A dilute three-dimensional Bose gas with a hard core and three repulsive steps

Spinless bosons fill space, with ħ = mass = 1 and a pair potential v(r) that is infinite for r < 0.4, 4 up to r = 0.7, 2.25 up to r = 0.9, 1 up to r = 1 and 0 beyond. We bound the ground-state energy per particle, e, in the thermodynamic limit, at the densities n = 0.0005, n = 0.000001, n = 2×10⁻¹² and n = 10⁻¹⁹.

Bounds on e are rounded outwards (lower ones down, upper ones up), and the gaps between them come from the printed numbers. Each k² is rounded down.

Solve ∇²f = vf outwards, with sinh(κr)/r and cosh(κr)/r, κ = √v: κ = 2 gives f′/f = 2.295 at r = 0.7, κ = 1.5 gives f′/f = 1.304 at r = 0.9 and κ = 1 gives f′/f = 1.0266 at r = 1. Matching 1 − a/r gives the scattering length a = 1.0266/2.0266 = 0.5066. Energies marked * are in units of the dilute limit, 2πna.

Dyson's lemma. If −∇²f + vf = k²f has f > 0 and f′ ≥ 0 up to R, then integrating along rays in the other particles' Voronoi cells gives H ≥ k²X/2, where X counts the particles with a neighbour within R. The others form a packing, so their share is at most √2/(nR³) (Hales), and e ≥ k²(1 − share)/2.

From above, take such an f with f′(b) just above 0, scaled to 1 from b on. Its product over pairs has e = (n/2)∫g(v − ½∇²ln f) (Jackson–Feenberg). The bracket is nonnegative, and as f ≤ 1 the pair distribution obeys g ≤ f²/(1 − h)², with h = n∫(1 − f²). So e ≤ e₂/(1 − h)², where e₂ = (n/2)∫(f′² + vf²).

Quantity | n = 0.0005 | n = 0.000001 | n = 2×10⁻¹² | n = 10⁻¹⁹
na³ | 0.0000650 | 1.30×10⁻⁷ | 2.60×10⁻¹³ | 1.30×10⁻²⁰
R | 17 | 140 | 12000 | 3.2×10⁶
k² | 0.000326 | 5.57×10⁻⁷ | 8.79×10⁻¹³ | 4.63×10⁻²⁰
packed share | 0.576 | 0.515 | 0.4092 | 0.432
e* ≥ | 0.0434 | 0.0424 | 0.0407 | 0.0413
b | 6 | 50 | 4000 | 10⁶
h | 0.02391 | 0.00321 | 0.0000408 | 1.28×10⁻⁷
e₂* | 1.11092 | 1.01226 | 1.0002 | 1.0000
e* ≤ | 1.1661 | 1.0188 | 1.0003 | 1.0001

Cells (Lieb–Yngvason). In Neumann cells of side ℓ, keep a share η of the kinetic energy, with gap Δ = ηπ²/(2ℓ²), and turn the rest into UX, with U = (1 − η)k²/2. In the constant state |0⟩ of p particles, let q be the chance that a pair is within R, and q₀ ≤ 1 its value without walls. Then ⟨X⟩ ≥ x = p(q/q₀)(1 − (1 − q₀)^(p−1)), and counting pairs gives ⟨X²⟩/⟨X⟩ ≤ w = min(p, p(p − 1)q[2 + (p − 2)(4q₀ + (p − 3)q)]/x). Since X ≥ X|0⟩⟨0|X/⟨X⟩, the cell's energy Eₚ is at least the smaller root of E² − (Δ + Uw)E + ΔUx, and E₁ = 0. If Eₚ ≥ μp − c up to a p at which Eₚ ≥ μp, superadditivity extends that to all p, and e ≥ μ − c/(nℓ³). The tables show a few p, and their x, w and Eₚ* use unrounded inputs.

n = 0.0005: ℓ = 16, R = 6.7, k² = 0.00582 and η = 0.43 give Δ* = 5.21, U* = 1.04 and q = 0.1824. Take μ* = 0.2759.
p | 2 | 4 | 6
x | 0.3648 | 1.584 | 2.991
w | 2.000 | 4.000 | 6.000
Eₚ* | 0.2825 | 1.030 | 1.656
Eₚ* − μ*p | −0.2693 | −0.0736 | 0.0006
The worst of all p ≤ 6 is p = 1, so e* ≥ 0.2759 − 0.2759/2.048, which certifies 0.141.

n = 0.000001: ℓ = 160, R = 44, k² = 0.0000182 and η = 0.34 give Δ* = 20.6, U* = 1.89 and q = 0.06261. Take μ* = 0.4807.
p | 2 | 3 | 10 | 16
x | 0.1252 | 0.3593 | 4.022 | 8.569
w | 2.000 | 2.455 | 10.00 | 16.00
Eₚ* | 0.2013 | 0.5661 | 4.466 | 7.734
Eₚ* − μ*p | −0.7601 | −0.876 | −0.341 | 0.0428
The worst of all p ≤ 16 is p = 3, so e* ≥ 0.4807 − 0.876/4.096, which certifies 0.266.

n = 2×10⁻¹²: ℓ = 21000, R = 2300, k² = 1.24×10⁻¹⁰ and η = 0.11 give Δ* = 193, U* = 8.67 and q = 0.004850. Take μ* = 1.238.
p | 2 | 9 | 18 | 37 | 56
x | 0.009700 | 0.3426 | 1.421 | 5.875 | 12.92
w | 2.000 | 2.404 | 3.674 | 9.393 | 19.74
Eₚ* | 0.07719 | 2.715 | 11.12 | 42.37 | 74.75
Eₚ* − μ*p | −2.39881 | −8.427 | −11.164 | −3.436 | 5.422
The worst of all p ≤ 56 is p = 18, so e* ≥ 1.238 − 11.164/18.522, which certifies 0.635.

n = 10⁻¹⁹: ℓ = 1.1×10⁷, R = 380000, k² = 2.76×10⁻¹⁷ and η = 0.028 give Δ* = 3590, U* = 42.1 and q = 0.0001661. Take μ* = 1.7940.
p | 2 | 67 | 135 | 340 | 544
x | 0.0003321 | 0.7302 | 2.970 | 18.59 | 46.83
w | 2.000 | 2.751 | 5.065 | 21.77 | 53.49
Eₚ* | 0.013675 | 30.054 | 122.05 | 748.21 | 1715.9
Eₚ* − μ*p | −3.574325 | −90.144 | −120.14 | 138.25 | 739.964
The worst of all p ≤ 544 is p = 135, so e* ≥ 1.7940 − 120.14/133.1, which certifies 0.891.

Result | n = 0.0005 | n = 0.000001 | n = 2×10⁻¹² | n = 10⁻¹⁹
e* ≥, cells reoptimized for Temple's Ux(Δ − Uw)/(Δ − Ux) | 0.110 | 0.239 | 0.626 | 0.890
best gap/upper bound | 88% | 74% | 37% | 11%